Two fermions and an impurity in a one-dimensional trap

Two identical fermions A of mass 6 and an atom B of mass 1 move on a continuous line, each in a harmonic trap with ħ = ω = 1. Pairs repel by gδ(x − x′), with g(AB) = 10. E is the third level of even parity of the internal motion, without the centre of mass's ½.

Bounds are rounded outwards (lower ones down, upper ones up). Gaps come from the printed numbers.

In mass-scaled coordinates this is a plane oscillator, where a pair of reduced mass μ makes a δ line of strength γ = g√μ: 10√(6/7) = 9.2582 for AB. Each ordering fills a wedge of angle φ, with cos²φ = 3 × (6/7)/6² = 1/14 (74.50°) for AAB and cos²φ = (6/7) × (6/7)/1² = 36/49 (31.00°) for ABA. Free levels are 3, 5, 5, 7, 7, 7, 9, 9, …, and hard cores on all three pairs give 1 + 360°/74.50° in AAB, so 5 ≤ E ≤ 5.833.

In the free states with (3, 1) and (1, 3) quanta along and across AA, √π V = 2 × 9.2582 × [[0.2333, −0.1220], [−0.1220, 0.3755]] ≈ [[4.320, −2.259], [−2.259, 6.953]], with eigenvalues 3.022 and 8.251, so first order estimates 5 + 8.251/√π = 9.655, beyond even the hard-core value.

Weinstein weakens each line by letting it act on only n Hermite modes. With G their free resolvent, each negative eigenvalue of 1/γ + G(ε) is a level lifted above ε. Take ε = 5.28 and the mode exp(−x²/2), which leaves 4.78 for the motion across. On one line G = Γ(−2.14)/2Γ(−1.64) = −0.6855. Between lines √π G = Σⱼ C(2j, j) 4⁻ʲ cos²ʲφ/(2j + 1 − ε):
AB and the other AB: −1/4.28 − (18/49)/2.28 − (486/2401)/0.28 + 0.124/1.72 + 0.0797/3.72 + …, so the whole series gives G = −0.5666.
On the normalized difference of the AB modes, 1/γ + G = 0.1080 − 0.6855 + 0.5666 ≈ −0.011. Of three free levels under 5.28, two can stay, so E ≥ 5.28. At 5.33, 0.045 lifts zero of three, too few.

Rayleigh–Ritz with polynomials in each wedge's polar coordinates gives upper bounds. Gaps are relative to the shift from 5, about 0.739.
n | trial functions | lower | upper | gap | time
1 | hard cores | 5.28 | 5.84 | 76% | 40 ms
2 | hard cores | 5.64 | 5.84 | 27% | 30 ms
4 | 36 | 5.7390 | 5.7424 | 0.46% | 40 ms
8 | 78 | 5.7390342 | 5.7390373 | 0.00042% | 0.096 s
16 | 170 | 5.73903445 | 5.73903449 | 5.4×10⁻⁶% | 0.25 s
So 5.73903445 ≤ E ≤ 5.73903449.

The same methods enclose the other low levels of this symmetry.
level | free | bounds (lower at n = 8) | all cores hard
lowest | 3 | [3.350410, 3.350429] | 1 + 180°/74.50° ≈ 3.416 in AAB
second | 5 | [5.338578, 5.338658] | 3 + 180°/74.50° ≈ 5.416 in AAB
fourth | 7 | [7.32889, 7.32913] | 5 + 180°/74.50° ≈ 7.416 in AAB
fifth | 7 | [7.727555, 7.727558] | 3 + 360°/74.50° ≈ 7.832 in AAB
sixth | 7 | [8.126399, 8.126492] | 1 + 540°/74.50° ≈ 8.248 in AAB

Scaling all couplings:
g(AB) | lower at n = 16 | upper
1 | 5.3250095 | 5.3250096
5 | 5.6583073 | 5.6583075
20 | 5.7841378 | 5.7841379
100 | 5.8224350 | 5.8224351